Bosons at fillings 1/2, 3/2 and 10 of the lowest Landau level, with V₀ = 1, V₂ = 2 and V₄ = 0.5

Spinless bosons on the infinite plane are confined to the lowest Landau level, with ν particles per flux quantum. A pair with relative angular momentum m costs Vₘ, with V₀ = 1, V₂ = 2 and V₄ = 0.5, and all others zero. We bound e, the least energy per particle, in this projected model.

Bounds are rounded outwards: lower ones down, and upper ones (the trial states' energies) up. Gaps and percentages come from the printed numbers.

The guiding centres Rⱼ have a structure factor s = ⟨|Σⱼ exp(ik·Rⱼ)|²⟩/N ≥ 0, averaged over angles and without the mean density's peak. Write x = k² and [f] = ∫s f exp(−x/2) dx. A particle has on average aₘ = 2ν − 2(−1)ᵐ + [Lₘ] ≥ 0 partners of relative angular momentum m, with Laguerre's Lₘ(x). The statistics make aₘ = 0 for odd m. With U = L₀ + 2L₂ + 0.5L₄ = 7/2 − 6x + (5/2)x² − (1/3)x³ + (1/48)x⁴, e = ½ΣVₘaₘ = 3.5ν − 3.5 + [U]/2. Since s ≥ 0, any W ≤ U has [W] ≤ [U]. A certificate is a W whose moment the constraints bound from below. Interval arithmetic proves each inequality for all x > 0.

ν = 1/2.
W = −0.561L₁ + 1.551L₂ − 0.272L₃ + 0.315L₄ − 0.063L₅ + 0.009L₇ = 0.979 − 2.733x + 2.184x²/2 − 0.673x³/6 + 0.315x⁴/24 − 0.126x⁵/120 + 0.063x⁶/720 − 0.009x⁷/5040 ≤ U

x | 0.5 | 1 | 2 | 4 | 7.7 | 10 | 15 | 21.8
U | 1.085 | −0.313 | −0.833 | 3.500 | 26.58 | 68.50 | 406 | 2310
W | −0.128 | −0.762 | −0.835 | 2.954 | 26.56 | 66.58 | 386 | 2310

So [W] = 5.506 − 1.958ν + 1.551a₂ + 0.315a₄, and e ≥ −1.75 + 2.2635 = 0.5135.

ν = 3/2.
W = −0.48L₁ + 1.51L₂ − 0.28L₃ + 0.25L₄ = 1 − 2.7x + 2.17x²/2 − 0.72x³/6 + 0.25x⁴/24 ≤ U

x | 0.5 | 1 | 1.8 | 4 | 8.3 | 15
U | 1.085 | −0.313 | −0.925 | 3.500 | 34.20 | 406
W | −0.093 | −0.725 | −0.935 | 2.547 | 34.16 | 327

So [W] = 5.04 − 2ν + 1.51a₂ + 0.25a₄, and e ≥ 1.75 + 1.02 = 2.77.

ν = 10.
W = −0.44L₁ + 1.42L₂ − 0.17L₃ = 0.81 − 1.89x + 0.91x²/2 + 0.17x³/6 ≤ U

x | 0.5 | 1 | 1.6 | 4 | 7.1 | 10 | 15
U | 1.085 | −0.313 | −0.929 | 3.500 | 20.56 | 68.50 | 406
W | −0.018 | −0.597 | −0.933 | 2.343 | 20.47 | 55.74 | 170

So [W] = 4.06 − 1.62ν + 1.42a₂, and e ≥ 31.5 − 6.07 = 25.43.

From above, a condensate with one vortex in each cell of area 2π has e = νΣU(G²) exp(−G²/2), over all reciprocal vectors. The triangular lattice's first shells, of six each, have G² = 4π/√3 times 1, 3 and 4, where U = 21.99, 2296 and 8565. The table sums all shells, unrounded, and its rectangular lattice is the best of 93 shapes tried. Laughlin's 1/p state has aₘ = 0 for m < p, so its energy is at most the largest that the constraints then allow.

State | ν = 1/2 | ν = 3/2 | ν = 10
triangular vortex lattice | 3.65 | 10.94 | 73.0
square vortex lattice | 3.70 | 11.10 | 74.0
rectangular vortex lattice, sides 1 : √10 | 2.29 | 6.86 | 45.8
Laughlin fluid | 5.46 (1/2) | – | –
domains of Laughlin's 1/2 and a vortex lattice | – | 7.83 (lattice at ν = 7/4) | –

Optimized lower bounds follow, first from the pair constraints up to a given m, and last with one group of them left out.

Constraints | ν = 1/2 | ν = 3/2 | ν = 10 | Time
m ≤ 4 | 0.37 | 2.79 | 25.5 | 0.03 s
m ≤ 5 | 0.37 | 2.79 | 25.5 | 0.02 s
m ≤ 7 | 0.51 | 3.17 | 27.6 | 0.04 s
m ≤ 11 | 0.52 | 3.19 | 27.8 | 0.06 s
m ≤ 15 | 0.52 | 3.19 | 27.8 | 0.08 s
m ≤ 19 | 0.53 | 3.20 | 27.8 | 0.09 s
m ≤ 19 without the statistics' zeros | 0 | 1.23 | 22.2 | –
m ≤ 19 without aₘ ≥ 0 | −3.07 | −0.44 | 21.8 | –

With gaps relative to the best trial energy:
At ν = 1/2, 0.53 ≤ e ≤ 2.29 (77%).
At ν = 3/2, 3.20 ≤ e ≤ 6.86 (53%).
At ν = 10, 27.8 ≤ e ≤ 45.8 (39%).

The first amplitudes at the relaxations' optima are uncertified, and 0 means under 0.0005.

m | 0 | 2 | 4 | 6
ν = 1/2: aₘ with pair constraints | 1.07 | 0 | 0 | 8.92
in the best trial state | 1.78 | 0.95 | 1.78 | 4.31
ν = 3/2: aₘ with pair constraints | 6.42 | 0 | 0 | 15.39
in the best trial state | 5.34 | 2.85 | 5.34 | 12.94
ν = 10: aₘ with pair constraints | 52.22 | 0 | 6.98 | 62.10
in the best trial state | 35.57 | 19.01 | 35.63 | 86.27